Ising model on the triangular lattice: how to share the energy among clusters

The infinite triangular lattice consists of the integer points (x, y), with metric R² = x² + xy + y². Each site has a spin σ = ±1, and H = Σ J σᵢσⱼ, counting each pair once, with couplings labelled by symmetry class.

class | R² | example | pairs per site
1 | 1 | (0,0) to (1,0) | 3
2 | 3 | (0,0) to (1,1) | 3
3 | 4 | (0,0) to (2,0) | 3

Bound the ground-state energy per site, E₀, for (J₁, J₂, J₃) = (10, 5, 6), (5, 3, 4) and (6, 2, 1).

Lower bounds given as decimals are rounded down. Gaps come from the printed bounds.

With spatial averages C = ⟨σᵢσⱼ⟩, the energy per site is E = 3J₁C₁ + 3J₂C₂ + 3J₃C₃. If a cluster's energy ε averages to E over its symmetry images, then E₀ ≥ min ε. Equal shares divide each coefficient by the number of such terms in the cluster. Optimized shares, from a linear program, move weight between terms that are congruent under the lattice's symmetries. Consistent marginals also allow differences of congruent products that are not in H, which average to zero too. Every bound is checked exactly on all states. The clusters need not be nested, and a site's letter also stands for its value.

sites | cluster | terms in C₁, C₂, C₃ | states up to symmetry
7 | a (1,0), b (2,0), c (0,1), d (1,1), e (2,1), f (0,2), g (1,2) | 12, 6, 3 | 26
8 | a (1,−1), b (0,0), c (1,0), d (2,0), e (−1,1), f (0,1), g (1,1), k (0,2) | 13, 7, 6 | 84
10 | a (1,−1), b (2,−1), c (0,0), d (1,0), e (2,0), f (0,1), g (1,1), k (2,1), l (0,2), m (1,2) | 19, 11, 8 | 312
13 | a (2,−1), b (0,0), c (1,0), d (2,0), e (3,0), f (0,1), g (1,1), k (2,1), l (−1,2), m (0,2), o (1,2), p (2,2), r (0,3) | 24, 18, 15 | 828

The 7-site cluster can be checked by hand. The table below lists its states up to symmetry and a flip of all spins, with their sums of the terms in C₁, C₂, C₃, and their energies.
For (10, 5, 6), equal shares for (C₁, C₂, C₃) are (5/2, 5/2, 6), which gives ε₁ ≥ −18.
For (5, 3, 4), equal shares are (5/4, 3/2, 4), which gives ε₂ ≥ −25/2. Adding (1/4)(ab + ac + be + cf + eg + fg) − (1/4)(ad + bd + cd + de + df + dg), which averages to 0, gives ε₂′ ≥ −12.
For (6, 2, 1), equal shares are (3/2, 1, 1), which gives ε₃ ≥ −6. Adding −(1/6)(ab + ac + be + cf + eg + fg) + (1/6)(ad + bd + cd + de + df + dg), which averages to 0, gives ε₃′ ≥ −5.

abcdefg | sums of its terms | 2ε₁ | 4ε₂ | ε₂′ | 2ε₃ | 3ε₃′
+++++++ | 12, 6, 3 | 126 | 144 | 36 | 54 | 81
++++++− | 6, 2, 1 | 52 | 58 | 14 | 24 | 37
+++++−− | 4, −2, −1 | −2 | −8 | −2 | 6 | 9
++++−−+ | 0, 2, −1 | −2 | −4 | −2 | 2 | 5
++++−−− | 2, −2, −3 | −36 | −50 | −12 | −4 | −7
+++−+++ | 0, 6, 3 | 66 | 84 | 24 | 18 | 21
+++−++− | −2, 2, 1 | 12 | 18 | 6 | 0 | −3
+++−+−− | 0, −2, −1 | −22 | −28 | −6 | −6 | −11
+++−−−+ | −4, 2, −1 | −22 | −24 | −6 | −10 | −15
++−+−++ | 0, −2, 3 | 26 | 36 | 8 | 2 | 5
++−+−+− | −2, −2, 1 | −8 | −6 | −2 | −8 | −11
++−−−++ | −4, −2, 3 | 6 | 16 | 4 | −10 | −15
+−−+++− | −6, 6, −3 | −36 | −42 | −12 | −12 | −15

For (10, 5, 6), take σ = −1 only where x − y ≡ 0, 1 mod 4 (4-site cell). Its moments (C₁, C₂, C₃) are (−1/3, 1/3, −1/3), so E₀ ≤ −11. The table gives a lowest state of each cluster under equal shares, and its lower bounds. Gaps, in brackets, are relative to the ordering energy (a uniformly random configuration’s energy minus this one’s), 11. An entry “same” repeats the bound to its left.

sites | lowest state | equal | optimized | marginals
7 | ++++−−− | −18 (64%) | same | same
8 | ++−−−−++ | −1371/91 (37%) | −38/3 (15%) | −63/5 (15%)
10 | +++−−−−+++ | −17.398 (58%) | −11 | same
13 | ++−+−−−++−+−+ | −383/30 (16%) | −11 | same

So E₀ = −11. On 8 sites equal shares pick ++−−−−++, which, averaged over the cluster's symmetries, gives ⟨bg⟩ = 1 but ⟨ad⟩ = −1, although these are congruent. On 8 sites optimized shares still allow ++++−−−− (1/18), +++−−+−− (2/9), +++−−−−+ (1/3), ++−−−−++ (1/6), +−+++−−+ (1/6) and +−−++−−+ (1/18), which give ⟨acfg⟩ = 0 but ⟨abcd⟩ = 2/9.

For (5, 3, 4), take σ = −1 only where 2x − y ≡ 0, 1, 2, 3 mod 8 (8-site cell). Its moments are (0, −1/3, −1/3), so E₀ ≤ −7. Gaps, in brackets, are relative to the ordering energy, 7.

sites | lowest state | equal | optimized | marginals
7 | ++++−−− | −25/2 (79%) | −12 (71%) | same
8 | +++−−−−+ | −820/91 (29%) | −23/3 (9.5%) | −52/7 (6.1%)
10 | +++−−−−+++ | −10.881 (55%) | −7 | same
13 | +++−−−+−−−+++ | −41/5 (17%) | −7 | same

So E₀ = −7. On 7 sites equal shares pick ++++−−−, which gives ⟨ad⟩ = 0 but ⟨ab⟩ = 1/3.

For (6, 2, 1), take σ = −1 only where y ≡ 0 mod 2 (2-site cell). Its moments are (−1/3, −1/3, 1), so E₀ ≤ −5. Gaps, in brackets, are relative to the ordering energy, 5. Consistent marginals gain nothing over optimized shares on these clusters.

sites | lowest state | equal | optimized
7 | +−−+++− | −6 (20%) | −5
8 | +−+−+−+− | −591/91 (30%) | −27/5 (8.0%)
10 | +−−+−−+++− | −5.746 (15%) | −5
13 | ++−+−−−++++−− | −31/5 (24%) | −5

So E₀ = −5.

The linear programs for the two largest clusters took 0.2 s on 10 sites and 0.3 s on 13 sites.